5 fermions (4 up, 1 down) with Coulomb and linear forces in 3D

In the 3D continuum (ħ = 1), 5 fermions (4 up, 1 down) have H = Σ pᵢ²/2 + Σ (−1/rᵢⱼ + rᵢⱼ), with 10 pairs. Bound the lowest energy E at zero total momentum.

Final and intermediate bounds are rounded outwards (lower ones down, upper ones up), with their coefficients rounded in the safe direction. Gaps come from the printed numbers.

1. Hall and Post's identity. At zero total momentum Σ pᵢ² = Σ (pᵢ − pⱼ)²/5, so H is 2/5 of a sum over pairs of h = −∇² − 5/(2r) + 5r/2. Total spin at least 3/2 makes at least 3·5·3/8 + 15/8 = 15/2 of the 10 pairs triplets on average, and those are odd in r. Odd levels lie higher, so that least number is the worst case.

2. A Coulomb envelope. Positive powers of r are convex in 1/r, so they lie above their tangents, and −∇² − g/r ≥ −g²/(2ℓ + 2)² at angular momentum ℓ.
Touching at r = 0.6, h ≥ −∇² + 3 − 3.4/r ≥ 3 − 3.4²/4 = 0.11 for even pairs.
Touching at r = 1.2, h ≥ −∇² + 6 − 6.1/r ≥ 6 − 6.1²/16 ≥ 3.674 for odd pairs.
So E ≥ 0.11 + 3·3.674 ≥ 11.13.

3. Local energies. If φu > 0 and Q = r(h − ε)(φu)/φ ≥ 0, then h ≥ ε at that angular momentum, by Barta's inequality. The polynomial u is the series solution of Q = 0, cut off and rounded down.
Even pairs are lowest at ℓ = 0.
ε = 0.44, φ = exp(−2.2r): Q = −ru″ − (2 − 4.4r)u′ + (1.9 − 5.28r + 2.5r²)u.
Then u = 1 + 0.95r gives Q ≥ 0.705r − 2.52r² + 2.37r³ ≥ 0, as 2.52² ≤ 4·0.705·2.37.
ε = 0.65, φ = exp(−2.8r): Q = −ru″ − (2 − 5.6r)u′ + (3.1 − 8.49r + 2.5r²)u.
Then u = 1 + 1.55r + 0.832r² gives Q ≥ 0.003r + 1.238r² − 3.189r³ + 2.08r⁴ ≥ 0, as 3.189² ≤ 4·1.238·2.08.
ε = 0.70, φ = exp(−3.2r): Q = −ru″ − (2 − 6.4r)u′ + (3.9 − 10.94r + 2.5r²)u.
Then u = 1 + 1.95r + 1.524r² + 0.5514r³ gives Q ≥ 0.001r + 0.001r² + 0.93978r³ − 2.2224r⁴ + 1.3785r⁵ ≥ 0, as 2.2224² ≤ 4·0.93978·1.3785.
Odd pairs are lowest at ℓ = 1.
ε = 3.9, φ = r·exp(−2r): Q = −ru″ − (4 − 4r)u′ + (5.5 − 7.9r + 2.5r²)u.
Then u = 1 + 1.37r gives Q ≥ 0.02 + 5.115r − 8.323r² + 3.425r³ ≥ 0, as 8.323² ≤ 4·5.115·3.425.
ε = 4.07, φ = r·exp(−2.5r): Q = −ru″ − (4 − 5r)u′ + (7.5 − 10.32r + 2.5r²)u.
Then u = 1 + 1.87r + 1.30r² gives Q ≥ 0.02 + 0.055r + 5.951r² − 8.741r³ + 3.25r⁴ ≥ 0, as 8.741² ≤ 4·5.951·3.25.
ε = 4.17, φ = r·exp(−2.9r): Q = −ru″ − (4 − 5.8r)u′ + (9.1 − 12.58r + 2.5r²)u.
Then u = 1 + 2.27r + 2.12r² + 0.990r³ gives Q ≥ 0.02 + 0.043r + 0.0074r² + 5.240r³ − 7.155r⁴ + 2.475r⁵ ≥ 0, as 7.155² ≤ 4·5.240·2.475.
The first polynomials give E ≥ 0.44 + 3·3.9 = 12.14, and the last E ≥ 0.70 + 3·4.17 = 13.21.

4. A trial state. Fill the unit oscillator's orbitals, labelled by Cartesian quanta: (0,0,0) (1,0,0) (0,1,0) (0,0,1) for spin up; (0,0,0) for spin down. The pair distribution follows from the form factors ⟨a|e^(ik·r)|b⟩, quoted without e^(−x/2), where x = k²/2. Each mode contributes the Laguerre polynomial Lₙ(y) on the diagonal, and the squared modulus (m!/n!)y^(n−m)[Lₘ^(n−m)(y)]² between m < n quanta, with y half the square of that component of k. The squared form factors between different orbitals average to x/3 for (0,0,0)(1,0,0), (0,0,0)(0,1,0), (0,0,0)(0,0,1); x²/15 for (1,0,0)(0,1,0), (1,0,0)(0,0,1), (0,1,0)(0,0,1).
Averaged over directions, the square of the diagonal form factors' sum is 25 − 10x + x².
Exchange removes the sum of all squared moduli, 4 + x² (spin up) and 1 (spin down).
Halving the rest, Σ⟨e^(ik·rᵢⱼ)⟩ = (10 − 5x)e^(−x). By Fourier transformation, xʲe^(−x) adds to ⟨rˢ⟩ the Gaussian's value times (−s/2)(1 − s/2)…(j − 1 − s/2).
In Σ⟨1/rᵢⱼ⟩ the powers of x count as 1, 1/2 times √(2/π), which gives (10 − 5/2)·√(2/π) ≥ 5.9841.
In Σ⟨rᵢⱼ⟩ the powers of x count as 1, −1/2 times 2√(2/π), which gives (10 + 5/2)·2√(2/π) ≤ 19.948.
No particle can lose a quantum, so the centre of mass is in its ground state, and the relative motion has the oscillator energy 3 + 6 = 9, half of it kinetic.

5. The upper bound. Stretching that state by t gives ⟨H⟩ ≤ 9/(2t²) − 5.9841/t + 19.948t. At t = 0.64, E ≤ 14.41.

Result: 13.21 ≤ E ≤ 14.41. Relative to the trial state's kinetic energy, (9/2)/0.64² ≈ 11.0, the gaps are 29.8% (Coulomb envelope), 20.6% (first polynomial) and 10.9% (last polynomial). The pair's numerical solution, which guided each ε, would give 13.65 (uncertified).

Second case. 5 fermions (4 up, 1 down) have H = Σ pᵢ²/2 + Σ (−1/rᵢⱼ + 2rᵢⱼ), with 10 pairs.

1. Hall and Post's identity. At zero total momentum Σ pᵢ² = Σ (pᵢ − pⱼ)²/5, so H is 2/5 of a sum over pairs of h = −∇² − 5/(2r) + 5r. Total spin at least 3/2 makes at least 3·5·3/8 + 15/8 = 15/2 of the 10 pairs triplets on average, and those are odd in r.

2. A Coulomb envelope.
Touching at r = 0.5, h ≥ −∇² + 5 − 3.75/r ≥ 5 − 3.75²/4 ≥ 1.484 for even pairs.
Touching at r = 1, h ≥ −∇² + 10 − 7.5/r ≥ 10 − 7.5²/16 ≥ 6.484 for odd pairs.
So E ≥ 1.484 + 3·6.484 ≥ 20.93.

3. Local energies.
Even pairs are lowest at ℓ = 0.
ε = 2.1, φ = exp(−2.6r): Q = −ru″ − (2 − 5.2r)u′ + (2.7 − 8.86r + 5r²)u.
Then u = 1 + 1.35r gives Q ≥ 1.805r − 6.961r² + 6.75r³ ≥ 0, as 6.961² ≤ 4·1.805·6.75.
ε = 2.39, φ = exp(−3.4r): Q = −ru″ − (2 − 6.8r)u′ + (4.3 − 13.95r + 5r²)u.
Then u = 1 + 2.15r + 1.652r² gives Q ≥ 0.003r + 4.5783r² − 12.296r³ + 8.26r⁴ ≥ 0, as 12.296² ≤ 4·4.5783·8.26.
ε = 2.49, φ = exp(−3.9r): Q = −ru″ − (2 − 7.8r)u′ + (5.3 − 17.7r + 5r²)u.
Then u = 1 + 2.65r + 2.835r² + 1.445r³ gives Q ≥ 0.005r + 0.0065r² + 4.542r³ − 11.402r⁴ + 7.225r⁵ ≥ 0, as 11.402² ≤ 4·4.542·7.225.
Odd pairs are lowest at ℓ = 1.
ε = 6.7, φ = r·exp(−2.4r): Q = −ru″ − (4 − 4.8r)u′ + (7.1 − 12.46r + 5r²)u.
Then u = 1 + 1.7r gives Q ≥ 0.3 + 7.77r − 16.2r² + 8.5r³ ≥ 0, as 16.2² ≤ 4·7.77·8.5.
ε = 7.1, φ = r·exp(−3r): Q = −ru″ − (4 − 6r)u′ + (9.5 − 16.1r + 5r²)u.
Then u = 1 + 2.37r + 2.06r² gives Q ≥ 0.02 + 0.035r + 11.13r² − 21.32r³ + 10.3r⁴ ≥ 0, as 21.32² ≤ 4·11.13·10.3.
ε = 7.25, φ = r·exp(−3.5r): Q = −ru″ − (4 − 7r)u′ + (11.5 − 19.5r + 5r²)u.
Then u = 1 + 2.87r + 3.35r² + 1.91r³ gives Q ≥ 0.02 + 0.095r + 0.08r² + 11.1r³ − 20.50r⁴ + 9.55r⁵ ≥ 0, as 20.50² ≤ 4·11.1·9.55.
The first polynomials give E ≥ 2.1 + 3·6.7 = 22.2, and the last E ≥ 2.49 + 3·7.25 = 24.24.

4. A trial state. As in the last case.

5. The upper bound. Stretching that state by t gives ⟨H⟩ ≤ 9/(2t²) − 5.9841/t + 39.896t. At t = 0.53, E ≤ 25.88.

Result: 24.24 ≤ E ≤ 25.88. Relative to the trial state's kinetic energy, (9/2)/0.53² ≈ 16.0, the gaps are 30.9% (Coulomb envelope), 23.0% (first polynomial) and 10.25% (last polynomial). The pair's numerical solution would give 25.04 (uncertified).